Moment bounds for a ligand-bridged pair of ions of spin 1 and 3/2

The cluster has six orbitals and seven electrons, with model parameters in eV:
- ion A: orbitals d₁ and d₂ at ε = −4.4; U = 4, J = 0.8
- ligand L: orbital p at ε = 0; no interaction
- ion B: orbitals d₁, d₂ and d₃ at ε = −6.8; U = 4, J = 0.8
Each atom has Σ εᵢnᵢ + U Σ nᵢ↑nᵢ↓, plus Kanamori's (U − 5J/2)nᵢnⱼ − 2J Sᵢ·Sⱼ + J(c†ᵢ↑c†ᵢ↓cⱼ↓cⱼ↑ + h.c.) for each pair of its orbitals. The hopping −t Σσ (c†ᵢσ cⱼσ + h.c.) has t = 1 for A(d₁)–L(p) and B(d₁)–L(p).

E(S) is this finite model's lowest energy with total spin S, measured from −22.8 eV, the rounded minimum without hopping. Do high-degree operators on single atoms or bilinears between atoms give the better lower bound?

Bounds are rounded outwards (lower ones down, upper ones up). Gaps and percentages come from the printed numbers, and those marked ≤ are rounded up.

Writing n(s) for n electrons with spin s, the interacting atoms have these lowest energies at and near their fillings:
- A: 1(1/2) at −4.4; 2(0) at −5.6; 2(1) at −7.2; 3(1/2) at −5.2
- B: 2(0) at −10.4; 2(1) at −12; 3(1/2) at −13.2; 3(3/2) at −15.6; 4(0) at −12; 4(1) at −13.6

Without hopping, a lowest state has 2(1) on A, 2(0) on L and 3(3/2) on B, at −7.2 − 15.6. With it, numerical eigenvectors give E(1/2) ≤ −0.9468, E(3/2) ≤ −0.8839 and E(5/2) ≤ −0.7320. For certified lower bounds we minimize ⟨H⟩ over symmetric moments that make ⟨X†Y⟩ positive semidefinite for X and Y in one list for the whole cluster, in a state annihilated by Σnᵢ − 7, by the total Sᶻ − S and S⁺, and by operators that lead to an impossible sector. The list always has 1, c, c† and the bilinears within each atom.

One route adds the bilinears between atoms, which gives the D, Q and G conditions. The other makes each interacting atom's density matrix positive, and adds the spin-½ parts of its cubic operators c†cc and quintic ones c†c†ccc, with adjoints, in which just one orbital, a hopping one, appears an odd number of times. For example, with A's orbitals numbered in order, the commutator of c₁↑ with that atom's energy is −4.4c₁↑ + 4n₁↓c₁↑ + 1.6n₂↑c₁↑ + 2.4n₂↓c₁↑ − 0.8S⁻₂c₁↓ + 0.8c†₁↓c₂↓c₂↑. Spin dressing adds Sᶻc↑ + S⁻c↓, with an ion's spin and another atom's hopping electron.

constraints | moments for each S | seconds | E(1/2) ≥ | E(3/2) ≥ | E(5/2) ≥ | gap/|E(1/2)|
atomic density matrices | 129, 129, 129 | 0.7 | −1.465 | −1.256 | −0.7321 | 55%
those + cubic | 193, 193, 193 | 0.9 | −0.9621 | −0.9247 | −0.7321 | 1.6%
those + cubic + quintic | 441, 441, 441 | 4.1 | −0.9611 | −0.9227 | −0.7321 | 1.5%
DQG | 170, 170, 170 | 0.6 | −0.9640 | −0.8840 | −0.7321 | 1.8%
DQG + atomic density matrices | 213, 213, 213 | 1.4 | −0.9639 | −0.8840 | −0.7321 | 1.8%
both routes | 493, 493, 493 | 5.3 | −0.9570 | −0.8840 | −0.7321 | 1.1%
both + spin dressing | 648, 648, 648 | 8.0 | −0.9501 | −0.8840 | −0.7321 | 0.35%

For the doublet, which hopping takes down to −0.947 eV, the two routes do about equally well. The trial states put the quartet 62.9 meV above the doublet, and the table proves at least 62.8 meV. These are some uncertified optimal moments for S = 1/2, each rounded on its own, where a hop is Σσ (c†c + h.c.).

mean of | first row | with cubic | DQG | last row | trial state, symmetrized
electrons in A(d₁) | 1.047 | 1.181 | 1.186 | 1.183 | 1.182
electrons in A(d₂) | 1.075 | 1.000 | 1.000 | 1.000 | 1.000
electrons in L(p) | 1.577 | 1.616 | 1.616 | 1.622 | 1.625
electrons in B(d₁) | 1.047 | 1.203 | 1.198 | 1.195 | 1.193
electrons in B(d₂) | 1.127 | 1.000 | 1.000 | 1.000 | 1.000
spin squared on A | 1.847 | 1.745 | 1.735 | 1.745 | 1.748
spin squared on B | 3.224 | 3.364 | 3.369 | 3.379 | 3.385
hop A(d₁)–L(p) | 1.155 | 0.919 | 0.914 | 0.900 | 0.894
hop L(p)–B(d₁) | 1.155 | 0.889 | 0.898 | 0.884 | 0.879
spin product of A and B | −2.022 | −2.084 | −2.069 | −2.085 | −2.090

Scaling every hopping changes the comparison as follows, leaving out S = 5/2 (within 1 meV throughout).

S | factor | E(S) ≤ | with cubic | gap | DQG | gap
1/2 | 0.25 | −0.06234 | −0.06248 | 0.22% | −0.06252 | 0.29%
1/2 | 0.5 | −0.2472 | −0.2492 | 0.81% | −0.2495 | 0.93%
1/2 | 2 | −3.1603 | −3.2529 | 2.9% | −3.1980 | 1.2%
1/2 | 4 | −8.4939 | −8.705 | 2.5% | −8.5237 | 0.35%
3/2 | 0.25 | −0.061715 | −0.06212 | 0.66% | −0.061716 | ≤0.01%
3/2 | 0.5 | −0.23903 | −0.2442 | 2.2% | −0.23904 | ≤0.01%
3/2 | 2 | −3.04480 | −3.1312 | 2.8% | −3.04481 | ≤0.01%
3/2 | 4 | −8.42458 | −8.4922 | 0.80% | −8.42459 | ≤0.01%